He₂³⁺ at a bond length of 0.6: a two-sided bound from Temple's inequality, and the terms that raise the lower bound

An electron moves around two fixed nuclei on the z axis: A, of charge 2, at z = −0.3, and B, of charge 2, at z = 0.3. Its distances are a from A and b from B. E is the ground-state energy. In atomic units, without the constant Coulomb energy between A and B,
  H = −∇²/2 + V, with V = −2/a − 2/b.
The task is to bound E from both sides, without a basis set. Proved bounds are rounded outwards at each step, starting from unrounded values. The window and the final percentages come from the printed energies, and a number after “at most” is rounded up.

Use the prolate spheroidal coordinates λ = 5(a + b)/3 and μ = 5(a − b)/3, and let p = λ² − μ², so that λ ≥ 1, −1 ≤ μ ≤ 1 and V = −40λ/(3p). The lowest state is unique and has no nodes, so it is a function of λ and μ that is even in μ. With Δ = ∇²,
  |∇λ|² = 100(λ² − 1)/(9p), |∇μ|² = 100(1 − μ²)/(9p), ∇λ·∇μ = 0, Δλ = 200λ/(9p), Δμ = −200μ/(9p).

Let E₁ be the next level among states of this form, or the start of their continuum if there is none. On these states (H − E)(H − E₁) ≥ 0, as no level lies between. For a trial state with mean ⟨H⟩ < E₁ and variance σ² = ⟨H²⟩ − ⟨H⟩², that gives
  ⟨H⟩ − σ²/(E₁ − ⟨H⟩) ≤ E ≤ ⟨H⟩ (Temple's inequality).
E₁ may be replaced by a proved lower bound that is still above ⟨H⟩, but not by a variational estimate, which is too high. So first bound E₁ from below.

In every state of this symmetry ⟨1/a⟩ = ⟨1/b⟩, so both nuclei may be put at A. Dropping the condition on parity can then only lower each level. The result is hydrogen-like, with levels −8/n², and among all states with this angular momentum about the axis there is one with n = 1 below those with n = 2. This proves E₁ ≥ −2.

So use E₁ ≥ −2. Now take ψ = P exp(−S). For any function g,
  H(g exp(−S)) = (Wg + ∇S·∇g − Δg/2) exp(−S), with W = V + ΔS/2 − |∇S|²/2.
The variance is the mean square of Hψ/ψ − ⟨H⟩, the deviation of the local energy. Each round shows how much of it lies in a few regions, but chooses its term by scanning a fixed list of 11 terms for P and 2 for S. A constant in a denominator is tried at two values, and the better is used. Terms are ranked by the lower bound that they give. The best term, one of the next four, the one with the lowest ⟨H⟩ and a few drawn at random are shortlisted and optimized more thoroughly, and the best of them is kept. A large variational calculation, which is no part of the proof, is done first to set the regions and the constants, to measure gains and to judge when to stop.
The tables below are only computed. Those of the shortlists use unrounded values, and leave out near-ties with the best. For each state that is kept, P is optimized again after S is rounded, and ⟨H⟩ and σ² are enclosed by quadrature with rigorous error bounds.

Start with S = 0.95λ and P = 1. The local energy is
  W = −361(λ² − 1)/(72p) − 25λ/(9p),
so its mean and variance follow from those of its terms, which are shown rounded:
  term | mean | covariances with the terms so far
  (λ² − 1)/p | 0.70674 | 0.05864
  λ/p | 0.67141 | −0.05394, 0.1687
Then ⟨H⟩ ≈ −5.4085 and σ² ≤ 1.28. Temple's correction is at most 1.28/3.40 ≤ 0.377, which proves −5.786 ≤ E ≤ −5.408.

Round 1. Of four regions, which may overlap, those with the most variance are:
  region | probability | share of σ² | mean deviation there
  min(a, b) < 0.2 | 10% | 61% | −1.2
  λ < 1.15 | 9% | 54% | 0.8
  μ² < 0.006 | 9% | 7% | 0.69
With S = αλ, some shortlisted terms for P have these values of ∇S·∇g − Δg/2:
  g = λ²: (100(1 − 3λ²) + 200α(λ³ − λ))/(9p)
  g = μ⁴: 200(5μ⁴ − 3μ²)/(9p)
  g = λ: (100α(λ² − 1) − 100λ)/(9p)
With all the parameters optimized again for each shortlisted term:
  term | its coefficient | ⟨H⟩ | σ² | lower bound
  μ² in S | −0.16 | −5.44487 | 0.0259 | −5.4524
  μ⁴ in S | −0.086 | −5.43487 | 0.412 | −5.555
  λ² in P | 0.040 | −5.40399 | 1.26 | −5.774
  μ⁴ in P | 0.094 | −5.43557 | 0.392 | −5.550
  λ in P | no gain (meaning under about 1% of what is left to gain)
Keep μ² in S. Rounded, S = 0.893λ − 0.162μ² and P = 1.
Then ⟨H⟩ ≈ −5.444942 and σ² ≤ 0.0257. Temple's correction is at most 0.0257/3.44 ≤ 0.00748, which proves −5.45243 ≤ E ≤ −5.44494.

Round 2. Of four regions, which may overlap, those with the most variance are:
  region | probability | share of σ² | mean deviation there
  min(a, b) < 0.2 | 10% | 16% | −0.12
  λ < 1.15 | 8% | 7% | 0.06
  λ > 3.34 | 10% | 43% | 0.33
With S = αλ + βμ², some shortlisted terms for P have these values of ∇S·∇g − Δg/2:
  g = λμ⁴: (300λ(3μ⁴ − 2μ²) + 800βλ(μ⁴ − μ⁶) + 100αμ⁴(λ² − 1))/(9p)
  g = 1/(5 + λ): (100α(1 − λ²)/(5 + λ)² + 100λ/(5 + λ)² + 100(1 − λ²)/(5 + λ)³)/(9p)
With all the parameters optimized again for each shortlisted term:
  term | its coefficient | ⟨H⟩ | σ² | lower bound
  λμ⁴ in P | −0.0037 | −5.4447470 | 0.0256 | −5.45219
  1/(5 + λ) in P | −2.4 | −5.4491829 | 0.00116 | −5.449519
  μ⁴ in S | 0.0068 | −5.4449284 | 0.0243 | −5.45198
  1/(5 + λ + μ) + 1/(5 + λ − μ) in P | −1.1 | −5.4491926 | 0.00125 | −5.449556
Keep 1/(5 + λ) in P, although 1/(5 + λ + μ) + 1/(5 + λ − μ) in P gives a lower ⟨H⟩. Rounded, S = 0.995λ − 0.163μ² and P = 1 − 2.43/(5 + λ).
Then ⟨H⟩ ≈ −5.4491790 and σ² ≤ 0.00118. Temple's correction is at most 0.00118/3.44 ≤ 3.44×10⁻⁴, which proves −5.449523 ≤ E ≤ −5.449178.

Round 3. Of four regions, which may overlap, those with the most variance are:
  region | probability | share of σ² | mean deviation there
  min(a, b) < 0.2 | 11% | 46% | −0.034
  λ < 1.15 | 8% | 44% | 0.006
  μ² < 0.006 | 8% | 12% | 0.032
With S = αλ + βμ², some shortlisted terms for P have these values of ∇S·∇g − Δg/2:
  g = μ⁶: (300(7μ⁶ − 5μ⁴) + 1200β(μ⁶ − μ⁸))/(9p)
  g = λ: (100α(λ² − 1) − 100λ)/(9p)
  g = λμ²: (100λ(2μ² − 1) + 400βλ(μ² − μ⁴) + 100αμ²(λ² − 1))/(9p)
With all the parameters optimized again for each shortlisted term:
  term | its coefficient | ⟨H⟩ | σ² | lower bound
  μ⁴ in S | 0.0055 | −5.44921040 | 1.25×10⁻⁴ | −5.4492467
  μ⁶ in P | −0.0018 | −5.44921063 | 2.32×10⁻⁴ | −5.4492779
  λ in P | no gain
  λμ² in P | 0.0012 | −5.44918838 | 0.00112 | −5.449513
  λμ⁴ in P | −0.0024 | −5.44918775 | 3.99×10⁻⁴ | −5.4493035
  1/(1 + λ + μ) + 1/(1 + λ − μ) in P | −0.0073 | −5.44921723 | 7.60×10⁻⁴ | −5.449438
Keep μ⁴ in S, although 1/(1 + λ + μ) + 1/(1 + λ − μ) in P gives a lower ⟨H⟩. Rounded, S = 0.993λ − 0.1704μ² + 0.0055μ⁴ and P = 1 − 2.4/(5 + λ).
Then ⟨H⟩ ≈ −5.44921158 and σ² ≤ 1.22×10⁻⁴. Temple's correction is at most 1.22×10⁻⁴/3.44 ≤ 3.55×10⁻⁵, which proves −5.4492471 ≤ E ≤ −5.4492115.
In one more round, the computed lower bound comes within the search's tolerance of the large calculation's E, and the search stops without proving it.

The window is 3.6×10⁻⁵ wide, at most 6.6×10⁻⁶ of the binding energy below the continuum at 0. The large variational calculation gives E ≈ −5.4492314 and E₁ ≤ −1.59 (computed). So 44% of the window lies below E, and a better bound on E₁ could cut Temple's correction by at most 11%.